Temple's bound for LiH₆⁸⁺ as a capped trigonal antiprism

Nuclei 1–3 (charge 1) are at height z = 0.72, 0.72 from the z axis, at azimuths 0°, 120° and 240°; nuclei 4–6 (charge 1) are at height z = −0.72, 0.72 from the z axis, at azimuths 60°, 180° and 300°; nucleus 7 (charge 3) is at (0,0,1.68). They are held fixed. An electron in ℝ³, at distances r₁, …, r₇ from them, has H = −½Δ − 1/r₁ − … − 1/r₆ − 3/r₇ in atomic units. We enclose its ground energy E from a trial function's mean ⟨H⟩ and variance σ².

Bounds are rounded outwards (lower ones down, upper ones up), and gaps come from the printed numbers. Each basis's ⟨H⟩ and Eckart's numerator are rounded up, and ρ and Eckart's denominator down.

The point group C₃v makes the sites within {1–3} and {4–6} equivalent. The distances, which the sums use unrounded, are
site | to 1 | to 2 | to 3 | to 4 | to 5 | to 6 | to 7 | others' charge/distance, summed | ⟨H⟩ in its 1s orbital
1 | 0 | 1.25 | 1.25 | 1.61 | 2.04 | 1.61 | 1.2 | 5.84 | −5.39
4 | 1.61 | 1.61 | 2.04 | 0 | 1.25 | 1.25 | 2.51 | 4.53 | −4.55
7 | 1.2 | 1.2 | 1.2 | 2.51 | 2.51 | 2.51 | 0 | 3.70 | −8.19

The ground state has no node, so the group leaves it unchanged, and all trial functions below are invariant too. If ρ is at most the next level of that symmetry, then ⟨(H−E)(H−ρ)⟩ ≥ 0, so E ≥ ⟨H⟩ − σ²/(ρ − ⟨H⟩) once ⟨H⟩ < ρ. Birman–Schwinger with N Sturmian shells on each of the 7 sites and a bounded tail certifies these floors under the first three such levels:
N | lowest | second | third | time
2 | −12.6 | −7.62 | −7.11 | 20 ms
4 | −9.42 | −6.39 | −5.13 | 10 ms
6 | −8.70 | −6.21 | −4.92 | 30 ms
8 | −8.50 | −6.16 | −4.86 | 70 ms
12 | −8.40 | −6.12 | −4.83 | 0.9 s
14 | −8.373 | −6.115 | −4.823 | 2.8 s
So take ρ = −6.12.

As a first trial function u, add up
e^(−4rᵢ²) for i = 1–3;
2e^(−0.8r₇²) + 10e^(−4r₇²) + 7e^(−25r₇²).
With T = −½Δ and V = T − H, normalized u has ⟨T⟩ = 4.24, ⟨V⟩ = 12.40, ‖Tu‖² = 64.4, 2⟨Tu,Vu⟩ = 200.2 and ⟨V²⟩ = 221.3. So ⟨H⟩ is in [−8.17, −8.16] and σ² = ‖Hu‖² − ⟨H⟩² ≈ 64.4 − 200.2 + 221.3 − 66.7, from unrounded integrals, is at most 18.8, which gives E ≥ −8.17 − 18.8/2.04 ≥ −17.4.

Now give each site Gaussians with exponents 0.2×2.5ʲ, j = 0–31 for s, 1–10 for p, 1–6 for d and 2–4 for f, and keep their combinations of that symmetry; the interval integrals take 9.2 s. Temple uses the Ritz vector, and Lehmann's bound is Temple's maximized over the basis, which grows in j or in angular momentum, whichever gives the smaller σ². The split is the percentage of σ² within 0.04 of a site, from 0.04 to 0.4, and beyond 0.4 (uncertified).
basis | size | ⟨H⟩ | σ² ≤ | split | Temple | Lehmann | its gap/(−E)
s, j≤3 | 12 | −7.888 | 18.4 | 37/53/10 | −18.30 | −12.14 | 51%
s, j≤6 | 21 | −8.271 | 14.5 | 85/13/2 | −15.02 | −10.75 | 30%
s, j≤10 | 33 | −8.283 | 3.23 | 87/3/10 | −9.78 | −9.39 | 13%
s, j≤15 | 48 | −8.283 | 0.692 | 43/13/44 | −8.61 | −8.58 | 3.6%
sp, j≤15 | 98 | −8.334 | 0.320 | 90/3/7 | −8.48 | −8.44 | 1.3%
sp, j≤20 | 113 | −8.3347 | 0.0636 | 51/13/36 | −8.364 | −8.359 | 0.29%
spd, j≤20 | 155 | −8.3361 | 0.0307 | 96/1/3 | −8.350 | −8.349 | 0.15%
spd, j≤25 | 170 | −8.33616 | 0.00414 | 74/6/20 | −8.3381 | −8.3379 | 0.021%
spd, j≤31 | 188 | −8.336165 | 0.00139 | 24/17/59 | −8.33680 | −8.33663 | 0.0056%
spdf, j≤31 | 218 | −8.336193 | 0.000388 | 54/11/35 | −8.33637 | −8.33636 | 0.0020%
In the last row Temple's bound is 0.000388/2.22 ≈ 0.00017 under ⟨H⟩, and beats the Sturmian floor −8.373.

Raising the top exponent from 1.8×10⁷ to 1.8×10⁹ divides σ² by 7.4 and lifts Temple's bound by 0.012, while the unrounded ⟨H⟩ moves by less than 10⁻⁹. A missing cusp costs variance in proportion to (charge × ψ)² at the site. The best ψ has |ψ| = 0.23 at {1–3}, |ψ| = 0.013 at {4–6} and |ψ| = 2.8 at {7}, which, counting every site, predicts shares of <1%, <1% and 100%; within 0.04 of the sites, the row spd, j≤20 has <1%, <1% and 100%. In the row s, j≤6, Lehmann's vector cuts Temple's error, measured from −8.336193, 2.8-fold although only 43% of it is the wanted state; 53% is the last row's second Ritz state, at −6.10.

Leaving out some of the 218 functions moves the two unrounded bounds as follows:
left out | ⟨H⟩ rises by | Lehmann falls by
j>10 | 5.5×10⁻⁵ | 0.19
exponents up to 0.5 | 0.00022 | 0.00070
p | 0.0071 | 0.022
d | 0.00087 | 0.0051
f | 2.8×10⁻⁵ | 0.00027
those on {1–3} | 0.0055 | 0.010
those on {4–6} | 2.3×10⁻⁵ | 4.6×10⁻⁵
those on {7} | 0.62 | 0.36

With ρ = −7.62 from N = 2, Temple's last gap would be 0.00054 in place of 0.00017. Lehmann's method with two levels under ρ = −4.83 gives E ≥ −8.33630. Its floor for the second level of this symmetry, with the second Ritz value, puts that level in [−6.10293, −6.10275], which is [2.23326, 2.23355] above E. By Eckart's inequality, at most (⟨H⟩ − E)/(ρ − E) ≤ 0.00011/2.21 ≤ 5.0×10⁻⁵ of the last Ritz vector's squared norm lies outside the true state. Altogether −8.3363 ≤ E ≤ −8.336193.